Temple's inequality for atoms coupled to cavities on a triangle with a tail

The bonds ⟨ij⟩ are 1–2, 1–3, 2–3, 3–4. N bosonic excitations hop by −Σ t(bᵢ†bⱼ + bⱼ†bᵢ). On site 4 a two-level atom holds at most one, at energy δ, and elsewhere a cavity holds any number, at energy 0. Enclose the lowest eigenvalue E₀ for
  (a) N = 3; t = 1; δ = 4
  (b) N = 3; t = 1; δ = −2

Bounds on energies and overlaps are rounded outwards (lower ones down, upper ones up). Percentages come from the rounded numbers as printed.

(a) Use the symmetric wavefunction ψ of the N positions, labelled by the sites' occupations. A hop from a site with n bosons then carries a factor n. No off-diagonal element is positive, so by Perron–Frobenius some ground state is nonnegative and has every symmetry. Up to the site permutation (1 2), the amplitudes (with their weights) are ψ₁ on 3000 (2), ψ₂ on 2100 (6), ψ₃ on 2010 (6), ψ₄ on 2001 (6), ψ₅ on 1110 (6), ψ₆ on 1101 (6), ψ₇ on 1020 (6), ψ₈ on 1011 (12), ψ₉ on 0030 (1), ψ₁₀ on 0021 (3). The weight w counts the configurations that share an amplitude, times N!/Π nᵢ!. H is symmetric for the squared norm Σ wψ², and ⟨H⟩ = Σ wψ(Hψ)/Σ wψ². On the amplitudes, H acts as
  (Hψ)₁ = −3ψ₂ − 3ψ₃
  (Hψ)₂ = −ψ₁ − 2ψ₂ − ψ₃ − 2ψ₅
  (Hψ)₃ = −ψ₁ − ψ₂ − ψ₄ − 2ψ₅ − 2ψ₇
  (Hψ)₄ = −ψ₃ + 4ψ₄ − 2ψ₆ − 2ψ₈
  (Hψ)₅ = −2ψ₂ − 2ψ₃ − ψ₆ − 2ψ₇
  (Hψ)₆ = −2ψ₄ − ψ₅ + 4ψ₆ − 2ψ₈
  (Hψ)₇ = −2ψ₃ − 2ψ₅ − ψ₇ − 2ψ₈ − ψ₉
  (Hψ)₈ = −ψ₄ − ψ₆ − ψ₇ + 3ψ₈ − ψ₁₀
  (Hψ)₉ = −6ψ₇ − 3ψ₁₀
  (Hψ)₁₀ = −4ψ₈ − ψ₉ + 4ψ₁₀

Delete row and column 7. What is left maps (4, 4, 3, 1, 3, 1, 1, 1, 1) to (−21, −21, −15, −3, −15, −3, 0, −3, −1), so none of its levels is below the smallest entry-by-entry ratio of the second vector to the first (Barta). By interlacing, the second level of these equations is at least β = −21/4. Then ⟨(H − E₀)(H − β)⟩ ≥ 0 gives E₀ ≥ ⟨H⟩ − σ²/(β − ⟨H⟩), for a state of variance σ² with ⟨H⟩ < β (Temple), while E₀ ≤ ⟨H⟩.

ψ = (3, 3, 4, 1, 4, 1, 4, 1, 4, 1) has Hψ = (−21, −21, −23, −4, −23, −4, −26, −4, −27, −4), and
  ⟨ψ|ψ⟩ = 18 + 54 + 96 + 6 + 96 + 6 + 96 + 12 + 16 + 3 = 403
  ⟨ψ|Hψ⟩ = −126 − 378 − 552 − 24 − 552 − 24 − 624 − 48 − 108 − 12 = −2448
  ⟨Hψ|Hψ⟩ = 882 + 2646 + 3174 + 96 + 3174 + 96 + 4056 + 192 + 729 + 48 = 15093
So ⟨H⟩ = −2448/403 ≤ −6.0744 and σ² = 15093/403 − (2448/403)² ≈ 0.5528. In terms of the three sums, Temple's bound is (β⟨ψ|Hψ⟩ − ⟨Hψ|Hψ⟩)/(β⟨ψ|ψ⟩ − ⟨ψ|Hψ⟩), so E₀ ≥ [−(21/4)·(−2448) − 15093]/[−(21/4)·403 + 2448] = −2988/443 ≥ −6.7450.

ψ = (11, 11, 12, 2, 12, 2, 13, 2, 14, 2) has Hψ = (−69, −69, −74, −12, −74, −12, −79, −13, −84, −14), and
  ⟨ψ|ψ⟩ = 242 + 726 + 864 + 24 + 864 + 24 + 1014 + 48 + 196 + 12 = 4014
  ⟨ψ|Hψ⟩ = −1518 − 4554 − 5328 − 144 − 5328 − 144 − 6162 − 312 − 1176 − 84 = −24750
  ⟨Hψ|Hψ⟩ = 9522 + 28566 + 32856 + 864 + 32856 + 864 + 37446 + 2028 + 7056 + 588 = 152646
So ⟨H⟩ = −24750/4014 = −1375/223 ≤ −6.1659 and σ² = 152646/4014 − (24750/4014)² ≈ 0.0098. Then E₀ ≥ [−(21/4)·(−24750) − 152646]/[−(21/4)·4014 + 24750] ≥ −6.1767. This state's squared overlap with the ground state is at least (β − ⟨H⟩)/(β − E₀) (Eckart), and so by the lower bound at least 0.988.

Hence −6.1767 ≤ E₀ ≤ −6.1659, a gap of 0.18% of the trial energy's depth below the best unsymmetrized configuration (at 0). Numerically (uncertified) E₀ ≈ −6.1680, so the lower bound has 81% of the slack.

(b) Now
  (Hψ)₁ = −3ψ₂ − 3ψ₃
  (Hψ)₂ = −ψ₁ − 2ψ₂ − ψ₃ − 2ψ₅
  (Hψ)₃ = −ψ₁ − ψ₂ − ψ₄ − 2ψ₅ − 2ψ₇
  (Hψ)₄ = −ψ₃ − 2ψ₄ − 2ψ₆ − 2ψ₈
  (Hψ)₅ = −2ψ₂ − 2ψ₃ − ψ₆ − 2ψ₇
  (Hψ)₆ = −2ψ₄ − ψ₅ − 2ψ₆ − 2ψ₈
  (Hψ)₇ = −2ψ₃ − 2ψ₅ − ψ₇ − 2ψ₈ − ψ₉
  (Hψ)₈ = −ψ₄ − ψ₆ − ψ₇ − 3ψ₈ − ψ₁₀
  (Hψ)₉ = −6ψ₇ − 3ψ₁₀
  (Hψ)₁₀ = −4ψ₈ − ψ₉ − 2ψ₁₀

Delete row and column 8. What is left maps (2, 2, 2, 1, 2, 1, 2, 3, 1) to (−12, −12, −13, −6, −13, −6, −13, −15, −5), so β = −13/2.

ψ = (2, 2, 3, 3, 3, 3, 3, 3, 4, 3) has Hψ = (−15, −15, −19, −21, −19, −21, −25, −21, −27, −22), and
  ⟨ψ|ψ⟩ = 8 + 24 + 54 + 54 + 54 + 54 + 54 + 108 + 16 + 27 = 453
  ⟨ψ|Hψ⟩ = −60 − 180 − 342 − 378 − 342 − 378 − 450 − 756 − 108 − 198 = −3192
  ⟨Hψ|Hψ⟩ = 450 + 1350 + 2166 + 2646 + 2166 + 2646 + 3750 + 5292 + 729 + 1452 = 22647
So ⟨H⟩ = −3192/453 = −1064/151 ≤ −7.0463 and σ² = 22647/453 − (3192/453)² ≈ 0.3422. Then E₀ ≥ [−(13/2)·(−3192) − 22647]/[−(13/2)·453 + 3192] = −422/55 ≥ −7.6728.

ψ = (7, 7, 10, 10, 10, 10, 13, 11, 16, 12) has Hψ = (−51, −51, −70, −72, −70, −72, −91, −78, −114, −84), and
  ⟨ψ|ψ⟩ = 98 + 294 + 600 + 600 + 600 + 600 + 1014 + 1452 + 256 + 432 = 5946
  ⟨ψ|Hψ⟩ = −714 − 2142 − 4200 − 4320 − 4200 − 4320 − 7098 − 10296 − 1824 − 3024 = −42138
  ⟨Hψ|Hψ⟩ = 5202 + 15606 + 29400 + 31104 + 29400 + 31104 + 49686 + 73008 + 12996 + 21168 = 298674
So ⟨H⟩ = −42138/5946 = −7023/991 ≤ −7.0867 and σ² = 298674/5946 − (42138/5946)² ≈ 0.0086. Then E₀ ≥ [−(13/2)·(−42138) − 298674]/[−(13/2)·5946 + 42138] = −8259/1163 ≥ −7.1015. This state's squared overlap with the ground state is at least 0.975.

Hence −7.1015 ≤ E₀ ≤ −7.0867, a gap of 0.29% of the trial energy's depth below the best unsymmetrized configuration (at −2). Numerically E₀ ≈ −7.0887, so the lower bound has 86% of the slack.